Weighted clusters for the spin-1/2 Heisenberg model in a field on the square-kagome lattice, J = (1, 1), h = 1.5

Spins 1/2 sit on the infinite square-kagome lattice (corner-sharing triangles around squares and octagons). Its 2D cell has six sites (A1, A2, B1 to B4), and B2(0,1) is B2 shifted by (0,1) cells. Each cell's twelve bonds form two symmetry classes:
class 1, J₁ = 1: A1–B1, A1–B2(0,1), A1–B3, A1–B4(0,1), A2–B1(−1,0), A2–B2(−1,0), A2–B3, A2–B4 (making a connected net)
class 2, J₂ = 1: B1–B2, B1–B3, B2–B4, B3–B4 (making squares)
H = Σ J Sᵢ·Sⱼ − h Σ Sᶻᵢ counts each bond once, with h = 1.5 and ħ = 1. Bound the ground-state energy per site, e.

Bounds are rounded outwards (lower ones down, upper ones up), and a tiny safety margin can shift even round values. Unless stated otherwise, gaps and percentages come from the printed numbers.

Let c₁, c₂ be the means of ⟨S·S⟩ over each class and m(A), m(B) those of ⟨Sᶻ⟩ over each letter's sites. Then e = (4/3)c₁ + (2/3)c₂ − 0.5 m(A) − m(B). Let each bond take the field 0.375 |J| from an A site and 0.375 |J| from a B site. One bond splits by its total Sᶻ, with levels −0.75, 0.25, −0.125, 0.625. Term by term, e ≥ −2 × 0.75 = −1.5000.

Any state bounds e from above. These repeat a unit along the given cell vectors, perhaps with commuting or disjoint gates on top, so that interval arithmetic can evaluate them on the infinite lattice.
optimized unit | repeated by | e ≤
six unentangled spins | (1,0) (0,1) | −0.4375 + 10⁻⁶
six spins with 12 commuting gates exp(−iθSᶻSᶻ), one a bond, in local axes | (1,0) (0,1) | −0.5637
one 12-site cluster | (1,1) (1,−1) | −0.5992
one 12-site cluster joined by two 4-site gates | (1,1) (1,−1) | −0.6077

For Anderson's cluster bound, spread one cell's total couplings, 8 for c₁, 4 for c₂, −3 for m(A) and −6 for m(B), over the matching terms in a cluster, to make an operator W. Averaged over its symmetry copies, ⟨W⟩ = 6e in the ground state, so e ≥ λ/6 for its lowest eigenvalue λ. The weights can be tuned, and other terms added with weights that cancel over equivalent places, since neither changes that average. These are six of 50 clusters tried with tuned weights, each the best trade-off of bound and simplicity in its size range, except III, picked as a weaker contrast:
I, B1 with its four neighbours: B1, B2, B3, A1, A2(1,0)
II, a class-1 bond with its five neighbours: A1, B1, B3, B2, A2(1,0), B2(0,1), B4(0,1)
III, a class-2 square with its four neighbours: B1, B2, B4, B3, A1, A2, A1(0,−1), A2(1,0)
IV, a triangle with its six neighbours: A1, B1, B3, B2, B4, A2, A2(1,0), B2(0,1), B4(0,1)
V, a triangle with its six neighbours and three further sites: A1, B1, B3, B2, B4, A1(0,−1), A2, A2(1,0), B2(0,1), B4(0,1), B1(0,−1), B3(0,−1)
VI, a triangle with its six neighbours and five further sites: A1, B1, B3, B2, B4, A1(0,−1), A2, A2(1,0), B2(0,1), B4(0,1), B1(0,1), B3(0,1), A2(0,1), A2(1,1)

The table has certified lower bounds on e, with the number of free weights in brackets. The gap is from a row's best bound to the best trial state's energy, relative to that energy's magnitude, 0.6077.
cluster | sites | bonds by class | equal weights | tuned weights | added pair terms | added three-site terms | gap | seconds
I | 5 | 4+2 | −0.7600 | −0.6848 (2) | −0.6848 (4) | −0.6848 (5) | 13% | 0.2
II | 7 | 6+3 | −0.7346 | −0.6517 (12) | −0.6462 (32) | −0.6423 (77) | 5.7% | 1
III | 8 | 8+4 | −0.6599 | none free | none free | none free | 8.6% | 0.4
IV | 9 | 8+5 | −0.7162 | −0.6369 (9) | −0.6258 (25) | −0.6219 (73) | 2.3% | 4
V | 12 | 12+6 | −0.6691 | −0.6250 (6) | −0.6211 (18) | −0.6196 (55) | 2.0% | 14
VI | 14 | 14+8 | −0.6790 | −0.6238 (17) | −0.6194 (73) | not run | 1.9% | 44
On VI, tuned weights close 77% of the gap from −0.6790 and added pair terms 6.2%. The 7 sites of II beat the 8 of III by 0.0176.

Number the sites of V from 1 to 12. Each row's terms share its weight evenly.
for | terms | equal weight | mean in a ground state of that W | tuned weight
c₁ | 1–2, 1–3, 4–6, 5–6 | 8/3 | −0.109 | 4.01
c₁ | 1–9, 1–10, 6–11, 6–12 | 8/3 | −0.470 | 1.46
c₁ | 2–8, 3–7, 4–8, 5–7 | 8/3 | −0.215 | 2.53
c₂ | 2–3, 4–5 | 4/3 | −0.360 | 1.94
c₂ | 2–4, 3–5 | 4/3 | −0.187 | 1.77
c₂ | 9–10, 11–12 | 4/3 | 0.250 | 0.29
m(A) | 1, 6 | −1.5 | −0.202 | −1.87
m(A) | 7, 8 | −1.5 | 0.276 | −1.13
m(B) | 2, 3, 4, 5 | −3 | 0.100 | −5.26
m(B) | 9, 10, 11, 12 | −3 | 0.363 | −0.74
Equal weights let c₁ be −0.470 on 1–9 but −0.109 on the equivalent 1–2. Tuning gives these two terms the weights 0.37 and 1.0, and both means become −0.203 in a mixture of the tuned W's lowest states. For total Sᶻ = 0, 1, 2, 3, 4, W's lowest levels are −3.5652, −3.6565, −3.7500, −3.7453, −3.6376, and no other sector goes below the least of them. With these rounded weights, interval Cholesky factorization proves W ≥ −3.7501, so e ≥ −0.6251. The table's −0.6250 comes from a separate certificate, with the weights tuned to seven decimals.

That optimum still tells apart operators that the lattice makes equivalent. Added terms equalize the sets (a), (b) and (c) in turn, each the best of up to four tried, using five of the twelve further free weights.
set | added terms | mean just before its turn | weight
(a) | Sᶻ₂Sᶻ₃, Sᶻ₄Sᶻ₅ | −0.041 | 2.9
(a) | Sᶻ₂Sᶻ₄, Sᶻ₃Sᶻ₅ | −0.039 | −2.02
(a) | Sᶻ₉Sᶻ₁₀, Sᶻ₁₁Sᶻ₁₂ | −0.072 | −0.88
(b) | Sᶻ₁Sᶻ₂, Sᶻ₁Sᶻ₃, Sᶻ₄Sᶻ₆, Sᶻ₅Sᶻ₆ | −0.066 | 6.3
(b) | Sᶻ₁Sᶻ₉, Sᶻ₁Sᶻ₁₀, Sᶻ₆Sᶻ₁₁, Sᶻ₆Sᶻ₁₂ | −0.071 | −2.79
(b) | Sᶻ₃Sᶻ₇, Sᶻ₅Sᶻ₇, Sᶻ₂Sᶻ₈, Sᶻ₄Sᶻ₈ | −0.068 | −3.51
(c) | Sᶻ₁Sᶻ₆ | 0.066 | −0.07
(c) | Sᶻ₇Sᶻ₈ | 0.094 | 0.07
The ten earlier weights are now 1.6, 2.72, 3.68, 0.86, 2.48, 0.66, −2.51, −0.49, −5.79, −0.21. With this rounding, W ≥ −3.7269, so e ≥ −0.6212, a gain of 0.0039. With unrounded weights, the three steps bring 38%, 57% and 5% of the gain. The table's −0.6211 comes from a separate certificate, with all 18 free weights tuned to seven decimals.

The best lower bound is the table's entry for VI with added pair terms, whose certificate isn't printed. So −0.6194 ≤ e ≤ −0.6077, which is 0.1702 to 0.1819 below the unentangled state's −0.4375. Diagonalizing 12 sites with periods (1,1) (1,−1) gives an uncertified −0.6141.
uncertified mean | optimum of cluster VI | best trial state | difference × coefficient in e
c₁ | −0.2210 | −0.0380 | 0.2440
c₂ | −0.0687 | −0.4606 | −0.2613
m(A) | 0.0946 | 0.4642 | −0.1848
m(B) | 0.2316 | 0.0179 | 0.2137
The last column adds up to 0.0116, which differs from cluster VI's gap of 0.0117 owing to rounding.

Retuning cluster V, without added terms, at other values of h gives these bounds, beside its uncertified means:
h | e ≥ | c₁ | c₂ | m(A) | m(B)
0 | −0.4664 | −0.23 | −0.23 | 0.00 | 0.00
0.5 | −0.4787 | −0.24 | −0.19 | 0.05 | 0.08
1 | −0.5433 | −0.20 | −0.17 | 0.14 | 0.17
2 | −0.7240 | −0.14 | −0.08 | 0.22 | 0.26
2.5 | −0.8524 | −0.08 | −0.10 | 0.29 | 0.27
3.5 | −1.2501 | 0.25 | 0.25 | 0.50 | 0.50
Used as a trial state at another h, the original ground state has energy e + (−(1/3)m(A) − (2/3)m(B))(h − 1.5), which can't be below that row's bound. Since e ≤ −0.6077, h = 2 gives (1/3)m(A) + (2/3)m(B) ≤ (−0.7240 + 0.6077)/(−0.5) ≤ 0.233 and h = 0.5 gives (1/3)m(A) + (2/3)m(B) ≥ (−0.4787 + 0.6077)/1 ≥ 0.129.